Weighted Anderson clusters for a spin-½ Heisenberg strip with three sites, two pentagons and one hexagon per cell

Each cell n ∈ ℤ has spins aₙ, bₙ and cₙ of length ½ (ħ = 1), and

H = Σₙ [aₙ·bₙ + 2 (aₙ·cₙ + cₙ·aₙ₊₂) + aₙ·bₙ₊₁ + bₙ·cₙ₊₁].

Bound the ground-state energy per cell, e, by sharing each coupling among its copies in a finite cluster, equally and then optimally.

Gaps come from the printed, rounded bounds.

If the translates of K add up to H, then e is at least K's lowest level. All bounds are verified and rounded outwards. On the consecutive sites c₁, a₂, b₂, c₂, a₃, b₃, c₃ (written c₁…c₃), equal shares give

K = (1/2) (a₂·b₂ + a₃·b₃) + a₂·c₂ + a₃·c₃ + a₂·b₃ + b₂·c₃ + 2 c₁·a₃.

The sectors of K begin at −3.358 for total spin ½ (14 multiplets), −2.542 for 3/2 (14), −0.838 for 5/2 (6) and 1.75 for 7/2 (1). So e ≥ −3.358.

The lowest multiplet has ⟨a₂·b₂⟩ = −0.081 and ⟨a₃·b₃⟩ = −0.066; ⟨a₂·c₂⟩ = −0.50 and ⟨a₃·c₃⟩ = −0.15. To first order, moving part of a positive coupling to a copy with a higher mean raises the level. Optimizing and rounding gives

K = 0.5 a₂·b₂ + 0.5 a₃·b₃ + 0.5 a₂·c₂ + 1.5 a₃·c₃ + a₂·b₃ + b₂·c₃ + 2 c₁·a₃.

The sectors of K begin at −3.2594 for total spin ½, −2.552 for 3/2, −1.165 for 5/2 and 1.75 for 7/2. So e ≥ −3.260. This cluster's −3.258 in the table below uses the shares before rounding.

Matrix-product states of bond dimension χ give e ≤ −1.752 (χ = 2), −1.964 (χ = 4), −2.072 (χ = 8), −2.10999 (χ = 16), −2.127 (χ = 32) and −2.132 (χ = 48). For 10 of the 22 clusters tried, picked by their results, the table has the lower bound with equal shares, that level's total spin, and the bound with optimized shares. A gap is the distance to −2.132 as a fraction of |e| ≈ 2.132.

cluster | spins | states | equal shares | total spin | gap | optimized | gap | time
c₁…c₃ | 7 | 128 | −3.358 | ½ | 58% | −3.258 | 53% | 0.04 s
c₁…a₄ | 8 | 256 | −3.265 | 0 | 53% | −3.258 | 53% | 0.08 s
a₁…c₃ | 9 | 512 | −2.959 | ½ | 39% | −2.702 | 27% | 0.1 s
c₁…c₄ | 10 | 1024 | −2.685 | 0 | 26% | −2.621 | 23% | 0.2 s
b₁…c₄ | 11 | 2048 | −2.637 | ½ | 24% | −2.486 | 17% | 0.4 s
a₁…c₄ | 12 | 4096 | −2.535 | 0 | 19% | −2.448 | 15% | 0.6 s
b₁…a₅ | 12 | 4096 | −2.634 | 0 | 24% | −2.480 | 16% | 0.6 s
c₁…b₅ | 12 | 4096 | −2.646 | 0 | 24% | −2.462 | 15% | 0.5 s
c₁…c₅ | 13 | 8192 | −2.551 | ½ | 20% | −2.401 | 13% | 1 s
a₁…b₅ | 14 | 16384 | −2.514 | 0 | 18% | −2.397 | 12% | 2 s

So −2.397 ≤ e ≤ −2.132. The lower bound comes from the row a₁…b₅, by a separate certificate that is not printed. Optimized, b₁…c₄ already beats the −2.514 of 14 spins with equal shares. On b₁…c₄ optimizing gains 0.151. With the rest kept equal, reweighting aₙ·bₙ, aₙ·bₙ₊₁ and bₙ·cₙ₊₁ alone recovers 94% of the unrounded gain; aₙ·cₙ and cₙ·aₙ₊₂ alone, 37% (separate gains need not add up).

On a₁…b₅, the rounded shares below, listed from left to right, prove e ≥ −2.398. This cluster's −2.397 in the table above uses the shares before rounding. At the optimum, some state of the lowest level gives all copies of a term one mean. The means are uncertified.

term | copies' means at equal shares | new shares | common mean at the optimum | trial state
aₙ·bₙ | 0.01, −0.49, −0.08, −0.14, −0.14 | 0.15, 0.19, 0.31, 0.28, 0.07 | −0.209 | −0.351
aₙ·cₙ | −0.48, −0.27, −0.17, −0.29 | 0.28, 0.49, 0.79, 0.44 | −0.286 | −0.332
aₙ·bₙ₊₁ | −0.30, −0.18, −0.45, −0.41 | 0.18, 0.2, 0.35, 0.27 | −0.277 | 0.022
bₙ·cₙ₊₁ | −0.47, −0.12, −0.56 | 0.33, 0.48, 0.19 | −0.338 | −0.313
cₙ·aₙ₊₂ | −0.46, −0.40, −0.67 | 0.71, 0.87, 0.42 | −0.500 | −0.413

Periodic rings have the uncertified energies per cell −2.0473 for 3 cells (above [−2.397, −2.132]), −2.1877 for 4 (inside) and −2.0610 for 5 (above).

With coupling J on aₙ·cₙ and cₙ·aₙ₊₂, the cluster c₁…c₃ has these rounded best shares. The upper bounds use χ ≤ 16.

J | equal-share bound | shares of aₙ·bₙ | aₙ·cₙ | e ≥ | e ≤
0.5 | −1.954 | 0.55, 0.45 | 0.15, 0.35 | −1.948 | −1.250
1 | −2.380 | 0.5, 0.5 | 0.25, 0.75 | −2.363 | −1.450
3 | −4.441 | 0.5, 0.5 | 0.5, 2.5 | −4.206 | −2.907
4 | −5.571 | 0.25, 0.75 | 0.75, 3.25 | −5.169 | −3.745